XY network of five spins with a uniform cavity mode

With Pauli matrices X, Y, Z, and no cut-off on the quanta, whose energy is the unit,
H = h + a†a + gV(a + a†), g = 0.5,
h = 0.5(X₁ + X₂ + X₃ + X₄ + X₅) + X₁X₂ + Y₁Y₂ + X₁X₄ + Y₁Y₄ + X₂X₃ + Y₂Y₃ + X₂X₅ + Y₂Y₅ + X₃X₄ + Y₃Y₄ + X₄X₅ + Y₄Y₅,
V = Z₁ + Z₂ + Z₃ + Z₄ + Z₅.
Enclose the lowest energy E.

Bounds are rounded outwards (lower ones down, upper ones up). Gaps come from the printed numbers.

h has the lowest level −7.912. With |A|² = A†A, dropping |a + gV|² leaves h − 0.25V² ≥ −8.187, where
V² = 5 + 2(Z₁Z₂ + Z₁Z₃ + Z₁Z₄ + Z₁Z₅ + Z₂Z₃ + Z₂Z₄ + Z₂Z₅ + Z₃Z₄ + Z₃Z₅ + Z₄Z₅).
The bound ignores the commutators
C = [h, V] = −i(Y₁ + Y₂ + Y₃ + Y₄ + Y₅),
D = [V, C] = −2(X₁ + X₂ + X₃ + X₄ + X₅),
C†C = 5 + 2(Y₁Y₂ + Y₁Y₃ + Y₁Y₄ + Y₁Y₅ + Y₂Y₃ + Y₂Y₄ + Y₂Y₅ + Y₃Y₄ + Y₃Y₅ + Y₄Y₅).

Eigenstates have ⟨[H, Va]⟩ = ⟨(C − V)a − gV²⟩ = 0. Adding cg times this and its adjoint turns the square into |a + g(1 − c)V − gcC|², and leaves h − g²[(1 + c²)V² − c(1 − c)D + c²C†C]. Its lowest level, a lower bound on E for any c, is at least −8.152 at c = 0.1, −8.144 at 0.15, −8.143 at 0.2, −8.150 at 0.25 and −8.164 at 0.3 (near the best of eleven values tried, 9 ms in all). For c = 0.2 the operator is
h − 0.26V² + 0.04D − 0.01C†C = −1.35 + 0.42(X₁ + X₂ + X₃ + X₄ + X₅) + X₁X₂ + X₁X₄ + X₂X₃ + X₂X₅ + X₃X₄ + X₄X₅ + 0.98(Y₁Y₂ + Y₁Y₄ + Y₂Y₃ + Y₂Y₅ + Y₃Y₄ + Y₄Y₅) − 0.52(Z₁Z₂ + Z₁Z₃ + Z₁Z₄ + Z₁Z₅ + Z₂Z₃ + Z₂Z₄ + Z₂Z₅ + Z₃Z₄ + Z₃Z₅ + Z₄Z₅) − 0.02(Y₁Y₃ + Y₁Y₅ + Y₂Y₄ + Y₃Y₅).

The adiabatic bound works with the coordinate q = (a + a†)/2 instead. The zero-point energy of an oscillator of frequency κ gives a†a ≥ (1 − κ²)q² − (1 − κ)/2, and what is left can be minimized at each q. The lowest level of h + qV is concave in q, so it lies above its chords, and its slope is at most 5 in size. At q = 0, ±0.4, …, ±3.2 it is at least −7.913, −8.089, −8.441, −8.917, −9.863, −11.026, −12.277, −14.135, −16.118. With κ = 0.45 the worst piece is −7.737 − 0.88q + 0.7975q² − 0.275, at q ≈ 0.552, so E ≥ −8.255. A finer and wider grid gives −8.244 at κ = 0.45, and a coherent state at q = 0.3 gives E ≤ −7.928.

Ritz gives −8.047 with 1 quantum, −8.0682 with 2, −8.07316 with 4 and −8.0736896 with 8. From below, E ≥ x if every 32×32 pivot Fₙ = h + n − x − (n + 1)g²VFₙ₊₁⁻¹V is positive, where a completed square shows Fₙ ≥ n/2 for large n. With that and Ritz at 32 quanta, E is in [−8.0736928, −8.0736927] (60 ms). Relative to the shift from h's level (≈ 0.162) the gaps are 70% (square), 43% (commutator) and 105% (adiabatic).

uncertified means | h | V² | D | C†C
lowest level at c = 0 | −7.86 | 1.29 | 1.94 | 1.99
at c = 0.2 | −7.85 | 1.35 | 1.93 | 2.08
Ritz state, with ⟨a†a⟩ ≈ 0.13 | −7.82 | 1.18 | 1.64 | 1.75

As g varies, with the lower bounds on the left:
g | square | commutator (c) | adiabatic (κ) | E | coherent state
0.125 | −7.929 | −7.926 (0.2) | −7.934 (0.96) | [−7.922, −7.921] | −7.912
0.25 | −7.978 | −7.966 (0.2) | −7.995 (0.85) | [−7.950, −7.949] | −7.912
0.375 | −8.061 | −8.035 (0.2) | −8.094 (0.7) | [−7.998, −7.997] | −7.912
0.5 | −8.187 | −8.143 (0.2) | −8.244 (0.45) | [−8.074, −8.073] | −7.928
0.75 | −14.155 | −14.153 (0.01) | −14.642 (0) | [−14.142, −14.141] | −14.141
1 | −25.061 | −25.059 (0.01) | −25.551 (0) | [−25.051, −25.050] | −25.050